Bounds on ground-state correlations in the spinless t–V model on a two-dimensional net with hexagons and four sites per cell at n = 1/2

Spinless fermions move on an infinite two-dimensional lattice with sites A, B, C and D in each cell. Each cell's bonds, with the far end's cell offset in brackets, are of four types:
  α: A–B, B–A(1,1)
  β: B–C
  γ: C–D, C–D(1,1)
  δ: C–C(1,0)
Coordination numbers are 2 for A and D, 3 for B, and 5 for C.

  H = Σ_bonds [−t T_ij + V q_i q_j],

with T_ij = c†_i c_j + h.c. and q_i = n_i − ½. Here t = 1 and V = 6. There are n = 1/2 fermions per site, or 2 per cell, and e is the ground-state energy per site. What can be proved about ⟨q(C00) q(D00)⟩ and ⟨T(C00,D00)⟩ and about other local means, in any ground state averaged over the translations and point symmetries of H? Sites are named by position, so B10 is site B of cell (1,0).

Bounds and proved ranges are rounded outwards (lower ends down, upper ends up), and a tiny safety margin can shift even round values. Percentages and ratios come from the printed numbers.

Averaging also over the particle–hole symmetry changes none of the means bounded here. The state's expectation values (moments) have the given density, and obey four more kinds of constraint. Minimizing and maximizing a mean over all symmetric moments that do so is a semidefinite program, whose dual certifies the range.

Positivity: ⟨O†O⟩ ≥ 0 for every O on one bond, and for all linear combinations of the following. Operators are taken from windows: those of radius 0 to 3, counted in bonds, around the sites C00 C10 hold 2, 10, 26 and 50 sites. The largest supplies c_i. That of radius 2 supplies n_i; c†_i c_j; c_i c_j; q_i c_j. Here a pair i, j is a bond. Adjoints are included. Positivity is also imposed for all O on the sites A00 B00 C00 D00 C10 A11. These involve 762 moments and give e ≥ −2.3890.

Energy: a ground state lies below every trial state. Uncorrelated sites, filled at random, have energy 0. A Hartree–Fock state in a doubled cell (densities that differ by up to 0.98 on equivalent sites) gives e ≤ −2.3610. Separate strips holding 11/12 of the bonds, in matrix-product states of bond dimension 50, give e ≤ −2.3533. So the moments' energy is held below −2.3610.

Stationarity: ⟨[H, O]⟩ = 0 for every number-conserving O. A search among O of low degree gave 16 independent equations with no new moments, raising the bound to −2.3889.

Stability: the state is a ground state of H − μN for some chemical potential μ, so ⟨O†[H − μN, O]⟩ ≥ 0. This is imposed for linear combinations of one-site operators from the window of radius 2. Particle–hole symmetry allows μ = 0, so they may add or remove particles. For Hermitian O it is the sum rule ⟨[O, [H, O]]⟩ ≥ 0:
  O = q(C00) gives ⟨T(B00,C00)⟩ + 2⟨T(C00,D00)⟩ + 2⟨T(C00,C10)⟩ ≥ 0.

The table has the proved ranges as constraints are added, and then as some are weakened again.
constraints | ⟨q(C00) q(D00)⟩ | ⟨T(C00,D00)⟩ | seconds
single bonds and energy | −0.2500 to 0.0973 | −1.000 to 1.000 | <0.1
positivity and energy | −0.2491 to −0.2253 | 0.026 to 0.277 | 2
+ stationarity | −0.2482 to −0.2262 | 0.031 to 0.263 | 2
+ stability | −0.2482 to −0.2262 | 0.031 to 0.263 | 2
no energy ceiling | −0.2500 to −0.0023 | −0.001 to 0.649 | 2
no energy ceiling and no stability | −0.2500 to 0.2500 | −0.646 to 0.649 | 2
For ⟨q(C00) q(D00)⟩, stationarity narrows the range by 7.6%. With no ceiling it is 11 times as wide, and there stability cuts 50% of the range. For ⟨T(C00,D00)⟩, stationarity narrows the range by 7.6%. With no ceiling it is 2.8 times as wide, and there stability cuts 50% of the range.

With all constraints, the proved ranges are these, beside uncertified values.
mean | bonds apart | proved range | best trial state
⟨T(C00,D00)⟩ | 1 | 0.031 to 0.263 | 0.131
⟨T(B00,C00)⟩ | 1 | −0.022 to 0.245 | 0.106
⟨T(A00,B00)⟩ | 1 | 0.124 to 0.438 | 0.210
⟨T(C00,C10)⟩ | 1 | −0.050 to 0.217 | 0.081
⟨q(C00) q(D00)⟩ | 1 | −0.2482 to −0.2262 | −0.2425
⟨q(A00) q(B00)⟩ | 1 | −0.248 to −0.215 | −0.237
⟨q(B00) q(C00)⟩ | 1 | −0.243 to −0.189 | −0.233
⟨q(C00) q(C10)⟩ | 1 | −0.248 to −0.203 | −0.237
⟨q(A00) q(C00)⟩ | 2 | 0.200 to 0.244 | 0.231
⟨q(C00) q(C11)⟩ | 2 | 0.191 to 0.248 | 0.235
⟨q(B00) q(D00)⟩ | 2 | 0.182 to 0.242 | 0.233
⟨q(B00) q(C10)⟩ | 2 | 0.171 to 0.241 | 0.230
⟨q(A00) q(A11)⟩ | 2 | 0.184 to 0.246 | 0.227
⟨q(D00) q(D11)⟩ | 2 | 0.196 to 0.250 | 0.241
⟨q(C00) q(C20)⟩ | 2 | 0.154 to 0.248 | 0.235
⟨q(C00) q(D01)⟩ | 2 | 0.201 to 0.248 | 0.238

The energy itself is known to 1.2% of the 2.3610 gained over the uncorrelated sites: −2.3889 ≤ e ≤ −2.3610.